Matching powers in a factorization for a sech-type well in three-dimensional hyperbolic space

(a) A particle in three-dimensional hyperbolic space of curvature −1 has H = −∇² + V with V = −9 sech²r + (51/4) sech⁴r − (81/4) sech⁶r + 2 sech⁸r − 4 sech¹⁰r (ħ²/2m = 1), where r is the distance from a fixed point. E₀ is its lowest energy. Choose the factorization so as to cancel as much of V as possible. Does it give E₀ exactly?
(b) As in (a), with V = −6 sech²r + 9 sech⁴r − 19 sech⁶r − 4 sech¹⁰r.
(c) As in (a), with V = −3 sech²r + (23/4) sech⁴r − (73/4) sech⁶r − 2 sech⁸r − 4 sech¹⁰r.

Bounds are rounded outwards (lower ones down, upper ones up). Gaps and percentages come from the rounded numbers as printed.

(a) The ground state has no node, so work among radial states. Here ∇²ψ = ψ″ + 2ψ′ coth r, with weight sinh²r. Put y = sech²r ∈ (0, 1], so that y′ = −2y tanh r, tanh²r = 1 − y and V = −9y + 51y²/4 − 81y³/4 + 2y⁴ − 4y⁵.

For real W(r), integrating ‖ψ′ + Wψ‖² by parts gives H = A†A + U, with A = d/dr + W and U = V + div W − W², where div W = W′ + 2W coth r. As A†A ≥ 0, E₀ ≥ inf U, and a number lies under U if the difference can be written with no negative term. Take W = (k + by + ay²) tanh r, and cancel the coefficients in U of
  y⁵: a² − 4 = 0, take a = 2
  y⁴: −a² + 2ab + 2 = 4b − 2 = 0, so b = 1/2
  y³: −2ab + 2ak + b² + 5a − 81/4 = 4k − 12 = 0, so k = 3

With W = (3 + y/2 + 2y²) tanh r,
  div W = 6 + 3y − 5y²/2 + 10y³ and W² = 9 − 6y + 37y²/4 − 41y³/4 + 2y⁴ − 4y⁵
  U = y² − 3
  U + 3 = y² ≥ 0
so E₀ ≥ −3, though not with equality, as U isn't constant.

It pays to cancel less. For W = (23/8 + 5y²/2) tanh r,
  div W = 23/4 + 23y/8 − 5y² + 25y³/2 and W² = 529/64 − 529y/64 + 115y²/8 − 115y³/8 + 25y⁴/4 − 25y⁵/4
  U = −161/64 + 137y/64 − 53y²/8 + 53y³/8 − 17y⁴/4 + 9y⁵/4
  U + 27/10 = (9/4)y³(y − 17/18)² + (y − 3/4)²(29/96 + 665y/144) + (37/2560 − y/256) ≥ 0
so E₀ ≥ −27/10 = −2.7.

Upper bound. The mean energy of any trial state is at least E₀. Take ψ = φ = (sech r)^(7/2), so that ψ′/φ = −(7/2) tanh r. Averaging over the normalized φ², ⟨yⁿ⁺¹⟩/⟨yⁿ⟩ = (2n + 5)/(2(n + 4)), so ⟨y⟩ = 5/8, ⟨y²⟩ = 7/16, ⟨y³⟩ = 21/64, ⟨y⁴⟩ = 33/128 and ⟨y⁵⟩ = 429/2048. Then
  kinetic = ⟨49/4 − 49y/4⟩ = 49/4 − 245/32 = 147/32
  potential = ⟨−9y + 51y²/4 − 81y³/4 + 2y⁴ − 4y⁵⟩ = −45/8 + 357/64 − 1701/256 + 33/64 − 429/512 = −3591/512
and E₀ ≤ 147/32 − 3591/512 = −1239/512 < −2.419.

A more flexible state does better. Take ψ = (1 + 2y)φ with φ = (sech r)^(5/2), so that ψ′/φ = (−5/2 − 9y) tanh r. Averaging over the normalized φ², ⟨yⁿ⁺¹⟩/⟨yⁿ⟩ = (2n + 3)/(2(n + 3)), so ⟨y⟩ = 1/2, ⟨y²⟩ = 5/16, ⟨y³⟩ = 7/32, ⟨y⁴⟩ = 21/128, ⟨y⁵⟩ = 33/256, ⟨y⁶⟩ = 429/4096 and ⟨y⁷⟩ = 715/8192. Then
  norm = ⟨1 + 4y + 4y²⟩ = 1 + 2 + 5/4 = 17/4
  kinetic = ⟨25/4 + 155y/4 + 36y² − 81y³⟩ = 25/4 + 155/8 + 45/4 − 567/32 = 613/32
  potential = ⟨−9y − 93y²/4 − 21y³/4 − 28y⁴ − 77y⁵ − 8y⁶ − 16y⁷⟩ = −9/2 − 465/64 − 147/128 − 147/32 − 2541/256 − 429/512 − 715/512 = −7595/256
and E₀ ≤ (613/32 − 7595/256)/(17/4) = −2691/1088 < −2.473.

So −2.700 ≤ E₀ ≤ −2.473, a gap of 6.4% of the binding energy (3.53 below the continuum at 1). Numerically (uncertified) E₀ ≈ −2.5276. On the same scale the lower bounds −3.000 and −2.700 miss it by 13% and 4.9%, and the upper bounds −2.419 and −2.473 by 3.1% and 1.5%.

(b) Put y = sech²r ∈ (0, 1], so that y′ = −2y tanh r, tanh²r = 1 − y and V = −6y + 9y² − 19y³ − 4y⁵.

Take W = (k + by + ay²) tanh r, and cancel the coefficients in U of
  y⁵: a² − 4 = 0, take a = 2
  y⁴: 2ab − a² = 4b − 4 = 0, so b = 1
  y³: −2ab + 2ak + b² + 5a − 19 = 4k − 12 = 0, so k = 3

With W = (3 + y + 2y²) tanh r,
  div W = 6 + 3y − y² + 10y³ and W² = 9 − 3y + 7y² − 9y³ − 4y⁵
  U = y² − 3
  U + 3 = y² ≥ 0
so E₀ ≥ −3, though not with equality, as U isn't constant.

It pays to cancel less. For W = (47/16 + 3y²) tanh r,
  div W = 47/8 + 47y/16 − 6y² + 15y³ and W² = 2209/256 − 2209y/256 + 141y²/8 − 141y³/8 + 9y⁴ − 9y⁵
  U = −705/256 + 1425y/256 − 117y²/8 + 109y³/8 − 9y⁴ + 5y⁵
  U + 705/256 = y(y − 3/4)²[5(y − 3/20)² + 301/80] + (75/16)y(y − 17/20)² ≥ 0
so E₀ ≥ −705/256 > −2.76.

Upper bound. Take ψ = φ = (sech r)^(9/2), so that ψ′/φ = −(9/2) tanh r. Averaging over the normalized φ², ⟨yⁿ⁺¹⟩/⟨yⁿ⟩ = (2n + 7)/(2(n + 5)), so ⟨y⟩ = 7/10, ⟨y²⟩ = 21/40, ⟨y³⟩ = 33/80 and ⟨y⁵⟩ = 143/512. Then
  kinetic = ⟨81/4 − 81y/4⟩ = 81/4 − 567/40 = 243/40
  potential = ⟨−6y + 9y² − 19y³ − 4y⁵⟩ = −21/5 + 189/40 − 627/80 − 143/128 = −1079/128
and E₀ ≤ 243/40 − 1079/128 = −1507/640 < −2.35.

So −2.76 ≤ E₀ ≤ −2.35, a gap of 12% of the binding energy (3.50 below the continuum at 1). Numerically (uncertified) E₀ ≈ −2.498. On the same scale the lower bounds −3.00 and −2.76 miss it by 14% and 7.5%, and the upper by 4.2%.

(c) Put y = sech²r ∈ (0, 1], so that y′ = −2y tanh r, tanh²r = 1 − y and V = −3y + 23y²/4 − 73y³/4 − 2y⁴ − 4y⁵.

Take W = (k + by + ay²) tanh r, and cancel the coefficients in U of
  y⁵: a² − 4 = 0, take a = 2
  y⁴: −a² + 2ab − 2 = 4b − 6 = 0, so b = 3/2
  y³: −2ab + 2ak + b² + 5a − 73/4 = 4k − 12 = 0, so k = 3

With W = (3 + 3y/2 + 2y²) tanh r,
  div W = 6 + 3y + y²/2 + 10y³ and W² = 9 + 21y²/4 − 33y³/4 − 2y⁴ − 4y⁵
  U = y² − 3
  U + 3 = y² ≥ 0
so E₀ ≥ −3, though not with equality, as U isn't constant.

It pays to cancel less. For W = (57/20 + 7y/5 + 21y²/10) tanh r,
  div W = 57/10 + 57y/20 + 21y³/2 and W² = 3249/400 − 57y/400 + 119y²/20 − 161y³/20 − 147y⁴/100 − 441y⁵/100
  U = −969/400 − 3y/400 − y²/5 + 3y³/10 − 53y⁴/100 + 41y⁵/100
  U + 5/2 = (y − 3/4)²(19/400 + 63y/320 + 17y²/200 + 41y³/100) + (13/256 − 1203y/25600) ≥ 0
so E₀ ≥ −5/2 = −2.5.

Upper bound. Take ψ = φ = (sech r)^(9/2), so that ψ′/φ = −(9/2) tanh r. Averaging over the normalized φ², ⟨yⁿ⁺¹⟩/⟨yⁿ⟩ = (2n + 7)/(2(n + 5)), so ⟨y⟩ = 7/10, ⟨y²⟩ = 21/40, ⟨y³⟩ = 33/80, ⟨y⁴⟩ = 429/1280 and ⟨y⁵⟩ = 143/512. Then
  kinetic = ⟨81/4 − 81y/4⟩ = 81/4 − 567/40 = 243/40
  potential = ⟨−3y + 23y²/4 − 73y³/4 − 2y⁴ − 4y⁵⟩ = −21/10 + 483/160 − 2409/320 − 429/640 − 143/128 = −2687/320
and E₀ ≤ 243/40 − 2687/320 = −743/320 < −2.321.

So −2.500 ≤ E₀ ≤ −2.321, a gap of 5.2% of the binding energy (3.47 below the continuum at 1). Numerically (uncertified) E₀ ≈ −2.4702. On the same scale the lower bounds −3.000 and −2.500 miss it by 15% and 0.86%, and the upper by 4.3%.